Density-matrix bounds for BeNH as Be–N–H bends, (4e, 5o)

The model geometry is linear, with these bond lengths in Å: Be–N 1.36; N–H 1.00. From there the angle Be–N–H is set to θ = 90°, 105°, 120°, 135°, 150°, 165° and 180°. At each point H is the Coulomb Hamiltonian of 4 electrons in the 5 natural orbitals of a ¹A′ CASSCF/def2-SVP solution, with 4 inner orbitals (4 a′) kept full. This finite model is defined by its integrals in double precision, and its lower bounds say nothing about the continuum.

Orbitals at 165° (Cs labels; main atomic weights; outer means beyond the valence shells):
1 (a″): π(Be–N); N 2p 81%, Be 2p 19%
2 (a′): in-plane π(Be–N); N 2p 78%, Be 2p 17%
3 (a′): in-plane π*(Be–N); Be 2p 57%, N 2p 22%
4 (a″): π*(Be–N); Be 2p 76%, N 2p 19%
5 (a′): outer N p

E(θ) is H's lowest singlet eigenvalue, in millihartree (mEh) from −69.483 hartree. The correlation energy will mean its depth below the restricted Hartree–Fock solution of H that is reached from Φ, the closed-shell determinant of these orbitals with most weight in that state. How do the lower bounds hold up along this path, and do MP2 or coupled cluster fall below them?

Energy bounds are rounded outwards (lower ones down, upper ones up), and MP2, CCSD and CCSD(T) energies towards E. The bounds' gaps, and the percentages that follow, come from the printed numbers.

⟨H⟩ is linear in the one- and two-electron density matrices (the moments), so its minimum under conditions that every state obeys is a lower bound, here certified in interval arithmetic. The minimizing moments are called the optimum. With annihilators a, occupations n = a†a and their total N, ⟨B†B⟩ ≥ 0 for any linear combination B of monomials aa (D), a†a† (Q) or a†a (G). For aaa (T1) or a†aa (T2), the three-electron terms cancel in ⟨B†B + BB†⟩ ≥ 0. The moments are spin-invariant, and obey the sum rules ⟨X(N − 4)⟩ = ⟨XS_z⟩ = 0 for X = 1 or a†a.

Full CI gives the trial state Ψ (¹A′), which is numerically exact, so the gaps below are the lower bounds' own slack.
θ | natural occupations | weight of Φ | correlation energy | E ≤
90° | 1.93 1.88 0.12 0.07 0.00 | 0.91 | 75.0 | −37.207
105° | 1.93 1.87 0.13 0.07 0.00 | 0.90 | 77.3 | −49.078
120° | 1.94 1.87 0.13 0.06 0.00 | 0.91 | 77.6 | −58.316
135° | 1.94 1.89 0.11 0.06 0.00 | 0.91 | 75.9 | −65.195
150° | 1.94 1.90 0.09 0.06 0.00 | 0.92 | 73.2 | −69.945
165° | 1.94 1.92 0.08 0.06 0.00 | 0.93 | 70.5 | −72.685
180° | 1.94 1.94 0.06 0.06 0.00 | 0.94 | 68.4 | −73.237

Lower bounds, with each gap as a share of the correlation energy:
θ | DQ | DQG | DQG+T1 | DQG+T1+T2
90° | −253 (288%) | −42.12 (6.6%) | −40.24 (4.0%) | −37.549 (0.46%)
105° | −266 (281%) | −53.87 (6.2%) | −52.07 (3.9%) | −49.380 (0.39%)
120° | −273 (277%) | −62.80 (5.8%) | −61.14 (3.6%) | −58.589 (0.35%)
135° | −275 (276%) | −69.23 (5.3%) | −67.78 (3.4%) | −65.446 (0.33%)
150° | −274 (279%) | −73.45 (4.8%) | −72.24 (3.1%) | −70.168 (0.30%)
165° | −268.7 (278%) | −75.68 (4.2%) | −74.70 (2.9%) | −72.876 (0.27%)
180° | −260.0 (273%) | −75.80 (3.7%) | −75.048 (2.6%) | −73.402 (0.24%)
mean seconds | 0.04 | 0.06 | 0.09 | 0.3

Next is the DQG optimum, uncertified. An eigenvalue is the least value of a condition's mean square over B with coefficients of norm 1 (– if above −10⁻⁵).
θ | DQG gap | largest difference from Ψ's occupations | T1 eigenvalue | T2 eigenvalue | gap closed by T1
90° | 4.913 | 0.024 | −0.0074 | −0.011 | 38%
105° | 4.792 | 0.023 | −0.0069 | −0.011 | 38%
120° | 4.484 | 0.021 | −0.0060 | −0.010 | 37%
135° | 4.035 | 0.018 | −0.0050 | −0.0089 | 36%
150° | 3.505 | 0.014 | −0.0040 | −0.0074 | 35%
165° | 2.995 | 0.010 | −0.0031 | −0.0060 | 33%
180° | 2.563 | 0.0067 | −0.0020 | −0.0043 | 29%

At 90°, where the DQG gap is largest in mEh, Ψ has the leading weights |22000⟩ 0.906, |20200⟩ 0.039, |11110⟩ 0.032 (digits are occupations of that point's natural orbitals, in order). The DQG optimum violates T1, for example on orbitals 2 [σ(Be–N)], 3 [σ*(Be–N)] and 4 [π*(Be–N)]. Take B₁ = a₄↓a₄↑a₂↑ and B₂ = a₃↓a₃↑a₂↑ (braces are anticommutators).
rounded mean of | Ψ | DQG
{B₁†, B₁} = n₂↑n₄↑n₄↓ + (1−n₂↑)(1−n₄↑)(1−n₄↓) = 1 − n₂↑ − n₄↑ − n₄↓ + n₂↑n₄↑ + n₂↑n₄↓ + n₄↑n₄↓ | 0.0544 | 0.0608
{B₂†, B₂} = n₂↑n₃↑n₃↓ + (1−n₂↑)(1−n₃↑)(1−n₃↓) | 0.0033 | −0.0006
{B₁†, B₂} = [n₂↑ + (1−n₂↑)]a†₄↑a†₄↓a₃↓a₃↑ = a†₄↑a†₄↓a₃↓a₃↑ | 0.0106 | 0.0129
The last column's −0.0006 for B₂ is already impossible, and the cross term makes it worse. For B = B₁ − 3B₂, ⟨B†B + BB†⟩ = 0.0608 − 9×0.0006 − 6×0.0129 = −0.0220, against 0.0205 in Ψ. Alone, this 2×2 block gives E ≥ −41.99, closing 2.6% of the gap.

That optimum also violates T2, for example on orbitals 1 [π(Be–N)], 3 [σ*(Be–N)] and 4 [π*(Be–N)]. For B = a†₃↓a₄↑a₁↑, {B†, B} = n₁↑(1−n₃↓)n₄↑ + (1−n₁↑)n₃↓(1−n₄↑) = n₃↓ − n₁↑n₃↓ + n₁↑n₄↑ − n₃↓n₄↑ has the mean 0.002 in Ψ, but −0.003 in that optimum. Alone, this inequality gives E ≥ −42.03, closing 1.8% of the gap.

At 165°, Ψ has the leading weights |22000⟩ 0.933, |11110⟩ 0.024, |20200⟩ 0.023. The DQG optimum violates T2, for example on orbitals 1 [π(Be–N)], 2 [in-plane π(Be–N)] and 4 [π*(Be–N)]. Take B₁ = a†₂↓a₂↑a₁↑ and B₂ = a†₄↓a₄↑a₁↑.
rounded mean of | Ψ | DQG
{B₁†, B₁} = n₁↑n₂↑(1−n₂↓) + (1−n₁↑)(1−n₂↑)n₂↓ = n₂↓ + n₁↑n₂↑ − n₁↑n₂↓ − n₂↑n₂↓ | 0.0071 | 0.0055
{B₂†, B₂} = n₁↑n₄↑(1−n₄↓) + (1−n₁↑)(1−n₄↑)n₄↓ | 0.0018 | 0.0019
{B₁†, B₂} = [n₁↑ + (1−n₁↑)]a†₂↑a†₄↓a₄↑a₂↓ = a†₂↑a†₄↓a₄↑a₂↓ | 0.0035 | 0.0050
In the last column the cross term's size exceeds the Cauchy–Schwarz limit √(0.0055×0.0019) = 0.0032. For B = B₁ − B₂, ⟨B†B + BB†⟩ = 0.0055 + 0.0019 − 2×0.0050 = −0.0026, against 0.0019 in Ψ. Alone, this 2×2 block gives E ≥ −75.62, closing 2.0% of the gap.

That optimum also violates T1, for example on orbitals 2 [in-plane π(Be–N)], 3 [in-plane π*(Be–N)] and 4 [π*(Be–N)]. Take B₁ = a₄↑a₃↑a₂↓ and B₂ = a₄↓a₃↑a₂↑.
rounded mean of | Ψ | DQG
{B₁†, B₁} = n₂↓n₃↑n₄↑ + (1−n₂↓)(1−n₃↑)(1−n₄↑) = 1 − n₂↓ − n₃↑ − n₄↑ + n₂↓n₃↑ + n₂↓n₄↑ + n₃↑n₄↑ | 0.0080 | 0.0060
{B₂†, B₂} = n₂↑n₃↑n₄↓ + (1−n₂↑)(1−n₃↑)(1−n₄↓) | 0.0028 | 0.0026
{B₁†, B₂} = [n₃↑ + (1−n₃↑)]a†₂↓a†₄↑a₄↓a₂↑ = a†₂↓a†₄↑a₄↓a₂↑ | 0.0035 | 0.0050
In the last column the cross term's size exceeds the Cauchy–Schwarz limit √(0.0060×0.0026) = 0.0039. For B = B₁ − B₂, ⟨B†B + BB†⟩ = 0.0060 + 0.0026 − 2×0.0050 = −0.0014, against 0.0038 in Ψ. Alone, this 2×2 block gives E ≥ −75.66, closing 0.7% of the gap.

At 180°, Ψ has the leading weights |22000⟩ 0.940, |11110⟩ 0.023, |20200⟩ 0.018. The DQG optimum violates T2, for example on orbitals 1, 2 [π(Be–N)] and 4 [π*(Be–N)]. Take B₁ = a†₂↓a₂↑a₁↑ and B₂ = a†₄↓a₄↑a₁↑.
rounded mean of | Ψ | DQG
{B₁†, B₁} = n₁↑n₂↑(1−n₂↓) + (1−n₁↑)(1−n₂↑)n₂↓ = n₂↓ + n₁↑n₂↑ − n₁↑n₂↓ − n₂↑n₂↓ | 0.0072 | 0.0060
{B₂†, B₂} = n₁↑n₄↑(1−n₄↓) + (1−n₁↑)(1−n₄↑)n₄↓ | 0.0014 | 0.0016
{B₁†, B₂} = [n₁↑ + (1−n₁↑)]a†₂↑a†₄↓a₄↑a₂↓ = a†₂↑a†₄↓a₄↑a₂↓ | 0.0031 | 0.0045
In the last column the cross term's size exceeds the Cauchy–Schwarz limit √(0.0060×0.0016) = 0.0031. For B = B₁ − 2B₂, ⟨B†B + BB†⟩ = 0.0060 + 4×0.0016 − 4×0.0045 = −0.0056, against 0.0004 in Ψ. Alone, this 2×2 block, the better of two tried, gives E ≥ −75.77, closing 1.2% of the gap.

MP2, CCSD (iterated from the CISD amplitudes) and CCSD(T) are floating-point values for the same H, on the restricted Hartree–Fock solution that Φ relaxes to.
θ | HOMO–LUMO gap (hartree) | MP2 | CCSD | CCSD(T)
90° | 0.34 | −15.8 | −33.3 | −37.049
105° | 0.35 | −28.3 | −44.9 | −48.897
120° | 0.37 | −39.2 | −54.4 | −57.96
135° | 0.40 | −48.3 | −61.7 | −64.65
150° | 0.44 | −55.2 | −67.1 | −69.29
165° | 0.48 | −59.8 | −70.3 | −72.03
180° | 0.55 | −62.0 | −71.32 | −72.63
All the values shown lie above the upper bounds, and so above E.

One point's lower bound and another's upper bound enclose E(90°) − E(180°), which the trial energies put at 36.03.
conditions | at least | at most | width over that
DQG | −42.12 − (−73.237) = 31.117 | −37.207 − (−75.80) = 38.593 | 21%
DQG+T1 | −40.24 − (−73.237) = 32.997 | −37.207 − (−75.048) = 37.841 | 13%
DQG+T1+T2 | −37.549 − (−73.237) = 35.688 | −37.207 − (−73.402) = 36.195 | 1.4%
DQG+T1+T2 proves that 180° is the lowest of these points in this orbital space, whereas DQG+T1 cannot rule out 165°.